Quantum bond vibrations in a C₃₀H₁₈⁻ skeleton with seven six-membered rings

In a Su–Schrieffer–Heeger model without Coulomb terms, 31 π electrons in all, each of spin ½, move on 30 carbon atoms, bonded along 1–2–3–4–5–6–7–8–9–10–11–12–13–14–15–10, 1–30–29–4, 5–26–27–28–29, 8–25–26, 11–24–25, 13–19–20–21–22–23–18–19, 14–16–17–18. The one-electron matrix h has −t on each of the 36 bonds, and each t is the coordinate of its own untruncated oscillator, with the potential (t − 1)²/κ and the quantum ω. In units of an unstrained bond's hopping, κ = 0.8 and ω = 0.1. Enclose the ground energy E, counted from the free oscillators' zero-point energy.

Bounds are rounded outwards (lower ones down, upper ones up), and both terms of a bond's energy are rounded so as to lower it. The tables' gaps come from the printed numbers.

At t = 1, det(x + h) = x³⁰ − 36x²⁸ + 576x²⁶ − 5423x²⁴ + 33536x²² − 144006x²⁰ + 442579x¹⁸ − 988589x¹⁶ + 1612514x¹⁴ − 1912075x¹² + 1625200x¹⁰ − 964730x⁸ + 382843x⁶ − 94240x⁴ + 12476x² − 625. The occupied Hückel levels are −2.550, −2.435, −2.214, −1.951, −1.665, −1.581, −1.453, −1.351, −1.285, −1.158, −0.955, −0.852, −0.737, −0.607, −0.333, 0.333, the last singly, which before rounding give −41.920. A Lewis structure that doubles 1–30, 2–3, 4–29, 5–26, 6–7, 8–25, 9–10, 11–24, 12–13, 14–15, 16–17, 18–23, 19–20, 21–22, at t = 1.8, gives E ≤ −14·2.8 = −39.2.

At any geometry the electrons' energy is at least −tr|X| + μ, with X = h − μ, and tr|X| ≤ tr(A + XA⁻¹X)/2 for every matrix A > 0. That is quadratic in the t's, so H lies above a set of softened harmonic oscillators. For μ = 0 and a diagonal A, each atom adds −A/2. A bond gains −ct², with c the mean of 1/A on its two atoms, and its ground energy is −c/(1 − κc) + (ω/2)(√(1 − κc) − 1).
A = 2.4, as in McClelland's bound, gives E ≥ −30·1.2 − 36(0.625 + 0.0092) = −58.8312. Better, take A = 2.2 on the 18 atoms with two bonds and 2.6 on the twelve atoms with three bonds:
nine bonds of type 2–2: c = 5/11, 1 − κc = 7/11, energy −0.7143 − 0.0102
18 bonds of type 2–3: c = 60/143, 1 − κc = 95/143, energy −0.6316 − 0.0093
nine bonds of type 3–3: c = 5/13, 1 − κc = 9/13, energy −0.5556 − 0.0084
So E ≥ −(18·2.2 + 12·2.6)/2 − 9·0.7245 − 18·0.6409 − 9·0.564 = −58.5327.

From above, relaxing the bonds to t = 1 + κp, with p the bond order, moves the levels to −3.68, −3.52, −3.23, −2.87, −2.47, −2.37, −2.15, −2.01, −1.86, −1.67, −1.45, −1.28, −1.13, −0.98, −0.55, 0.55, at an elastic cost of 9.994. From the unrounded levels, that determinant gives E ≤ −51.885, and mixing in states with one phonon and one electron–hole pair gives E ≤ −52.017 (50 ms). The tables give upper minus lower bound relative to the upper bound's gain over Hückel, here 10.097. The choice A = |X|, with μ at the Fermi level, makes the inequality exact at one geometry, but here μ lies on the half-filled level, so |X| is singular. The first two rows are worked above, and the last bound is a separate certificate with a full matrix A.
A | E ≥ | gap
a number | −58.8312 | 67%
by number of bonds | −58.5327 | 65%
optimized (70 ms) | −52.650 | 6.3%

The optimized A leaves frequencies of 0.43 to 0.82 times ω. Against the determinant it loses 0.765, 22% of that in the potential's minimum and 78% in zero-point energy, while the phonon admixture gains 0.132. Uncertified:
bonds | relaxed t | mean t in the lower bound
1–2, 8–9, 21–22 | 1.48 | 1.48
1–30, 22–23 | 1.58 | 1.57
2–3 | 1.57 | 1.57
3–4, 5–26, 9–10 | 1.46 | 1.46
4–5 | 1.36 | 1.36
4–29 | 1.45 | 1.44
5–6 | 1.43 | 1.41
6–7 | 1.59 | 1.60
7–8 | 1.41 | 1.39
8–25 | 1.40 | 1.39
10–11 | 1.37 | 1.37
10–15, 11–12, 11–24 | 1.46 | 1.45
12–13 | 1.50 | 1.51
13–14 | 1.41 | 1.40
13–19 | 1.35 | 1.34
14–15 | 1.48 | 1.49
14–16 | 1.38 | 1.38
16–17 | 1.63 | 1.62
17–18 | 1.38 | 1.37
18–19 | 1.44 | 1.44
18–23, 29–30 | 1.45 | 1.45
19–20 | 1.47 | 1.47
20–21 | 1.58 | 1.56
24–25 | 1.50 | 1.50
25–26 | 1.37 | 1.36
26–27 | 1.41 | 1.42
27–28 | 1.62 | 1.61
28–29 | 1.38 | 1.39

one change | range of relaxed t | E ≥, optimized A | E ≤ | gap
ω = 0.03 | as above | −52.203 | −51.927 | 2.8%
ω = 0.3 | as above | −53.727 | −52.233 | 14%
ω = 0.5 | as above | −54.698 | −52.409 | 22%
ω = 1 | as above | −56.932 | −52.755 | 39%
κ = 0.1 | 1.05 to 1.08 | −43.318 | −43.186 | 10%
κ = 0.2 | 1.09 to 1.15 | −44.668 | −44.450 | 8.6%
κ = 0.3 | 1.14 to 1.23 | −46.009 | −45.713 | 7.8%
κ = 1.2 | 1.51 to 1.96 | −57.939 | −57.060 | 5.8%
κ = 1.5 | 1.62 to 2.23 | −61.914 | −60.846 | 5.6%